Consistent marginals for the spin-½ Heisenberg bond-alternating chain with four-spin exchange

Each cell n ∈ ℤ has spins aₙ and bₙ of length ½ (ħ = 1), and

H = Σₙ [aₙ·bₙ + 2 bₙ·aₙ₊₁ − 0.4 [(aₙ·bₙ)(aₙ₊₁·bₙ₊₁) + (bₙ·aₙ₊₁)(bₙ₊₁·aₙ₊₂)]].

Bound the ground-state energy per cell, e, by requiring a cluster's density matrix to look translation invariant.

Gaps and percentages come from the printed, rounded numbers.

On the consecutive sites a₁, b₁, a₂, b₂, a₃, b₃ (written a₁…b₃), sharing each term equally among its copies gives

K = (1/3) (a₁·b₁ + a₂·b₂ + a₃·b₃) + b₁·a₂ + b₂·a₃ − (1/5) [(a₁·b₁)(a₂·b₂) + (a₂·b₂)(a₃·b₃)] − (2/5) (b₁·a₂)(b₂·a₃),

whose translates add up to H. The sectors of K begin at −1.81412 for total spin 0 (5 multiplets), −1.769 for 1 (9), −0.399 for 2 (5) and 0.7 for 3 (1). So e ≥ −1.81412 (bounds are verified and rounded outwards). Averaged over translations, the true state has the same reduced density matrix (marginal) on a₁…b₂ and a₂…b₃, and minimizing ⟨K⟩ under that condition raises the bound to −1.80529. To see what matters, each row below requires one more operator to have the same mean on all its copies in the cluster. Each was picked for its gain and simplicity, from up to 13 tried at that step.

operator | copies' means in the previous optimal density matrix | e ≥ | part of the full gain so far
aₙ·bₙ | −0.209, −0.141, −0.209 | −1.80529 | 100%

The multipliers of these conditions add terms that cancel between translates. Rounded, they give the certificate

K′ = 0.2 a₁·b₁ + 0.6 a₂·b₂ + 0.2 a₃·b₃ + b₁·a₂ + b₂·a₃ − 0.2 (a₁·b₁)(a₂·b₂) − 0.2 (a₂·b₂)(a₃·b₃) − 0.4 (b₁·a₂)(b₂·a₃).

The sectors of K′ begin at −1.805345 for total spin 0, −1.775 for 1, −0.537 for 2 and 0.7 for 3. So e ≥ −1.80535. The last row's −1.80529 uses the multipliers before rounding, in a separate certificate.

On a₁…a₄, equal shares give −1.8014, and equal marginals on a₁…a₃ and a₂…a₄ give −1.7828.

operator | copies' means in the previous optimal density matrix | e ≥ | part of the full gain so far
bₙ·aₙ₊₁ | −0.670, −0.708, −0.732 | −1.7876 | 74%
aₙ·bₙ | −0.158, −0.101, −0.153 | −1.7830 | 99%

Rounded, the multipliers of these conditions give

K″ = 0.25 a₁·b₁ + 0.5 a₂·b₂ + 0.25 a₃·b₃ + b₁·a₂ + b₂·a₃ − 0.2 (a₁·b₁)(a₂·b₂) − 0.2 (a₂·b₂)(a₃·b₃) − 0.2 (b₁·a₂)(b₂·a₃) − 0.2 (b₂·a₃)(b₃·a₄).

The sectors of K″ begin at −1.7831 for total spin ½, −1.625 for 3/2, −0.505 for 5/2 and 0.7 for 7/2. So e ≥ −1.7831. The last row's −1.7830 uses the multipliers before rounding, and the full −1.7828 uses all the conditions, in separate certificates.

Matrix-product states of bond dimension χ give e ≤ −1.740 (χ = 2), −1.77543 (χ = 4), −1.77566 (χ = 8) and −1.77567 (χ = 16 to 32). The best product state found has −0.80000, so the correlation energy is about 0.97567. The table's three lower bounds impose no condition, equal means for the terms of H, and equal marginals. The gap from the third to −1.77567 is given relative to the correlation energy.

best cluster tried of each length | states | no condition | terms of H | marginals | gap | time
a₁…a₃ | 32 | −1.817 | −1.80529 | −1.80529 | 3.0% | 0.05 s
a₁…b₃ | 64 | −1.81412 | −1.80529 | −1.80529 | 3.0% | 0.07 s
a₁…a₄ | 128 | −1.8014 | −1.7828 | −1.7828 | 0.73% | 0.09 s
a₁…b₄ | 256 | −1.793 | −1.7828 | −1.7828 | 0.73% | 0.1 s
a₁…a₅ | 512 | −1.795 | −1.7779 | −1.7776 | 0.20% | 0.2 s
a₁…b₅ | 1024 | −1.787 | −1.7776 | −1.7776 | 0.20% | 0.4 s
a₁…a₆ | 2048 | −1.791 | −1.77642 | −1.77621 | 0.055% | 6 s

Hence −1.77621 ≤ e ≤ −1.77567. The lower bound comes from the marginals on a₁…a₆, by a separate certificate that is not printed. On a₁…a₆, operators outside H close 28% of the gap left at −1.77642.

uncertified mean | optimum on 6 spins | on 11 | trial state
aₙ·bₙ | −0.170 | −0.110 | −0.107
bₙ·aₙ₊₁ | −0.696 | −0.721 | −0.722
(aₙ·bₙ)(aₙ₊₁·bₙ₊₁) | 0.097 | 0.026 | 0.024
(bₙ·aₙ₊₁)(bₙ₊₁·aₙ₊₂) | 0.513 | 0.534 | 0.535

The optimum has entropy under 0.01 bits on a₁…b₃ but 1.90 on a₁…b₂, a drop that no translation-invariant state can have. On a₁…a₆ the drop is 0.13 bits.

With coefficient g on O = (aₙ·bₙ)(aₙ₊₁·bₙ₊₁) + (bₙ·aₙ₊₁)(bₙ₊₁·aₙ₊₂), equal marginals within a₁…a₅ and freshly optimized trial states with χ ≤ 16 give:

g | e ≥ | e ≤ | product state | gap | ⟨O⟩ at the optimum | in the trial state
−0.2 | −1.6655 | −1.6643 | −0.7750 | 0.13% | 0.558 | 0.555
−0.4 | −1.7776 | −1.77567 | −0.80000 | 0.20% | 0.563 | 0.559
−0.6 | −1.8905 | −1.8876 | −0.8250 | 0.27% | 0.566 | 0.562
−0.8 | −2.0041 | −2.0002 | −0.8500 | 0.34% | 0.569 | 0.564
−1.2 | −2.2329 | −2.2265 | −0.9000 | 0.48% | 0.574 | 0.567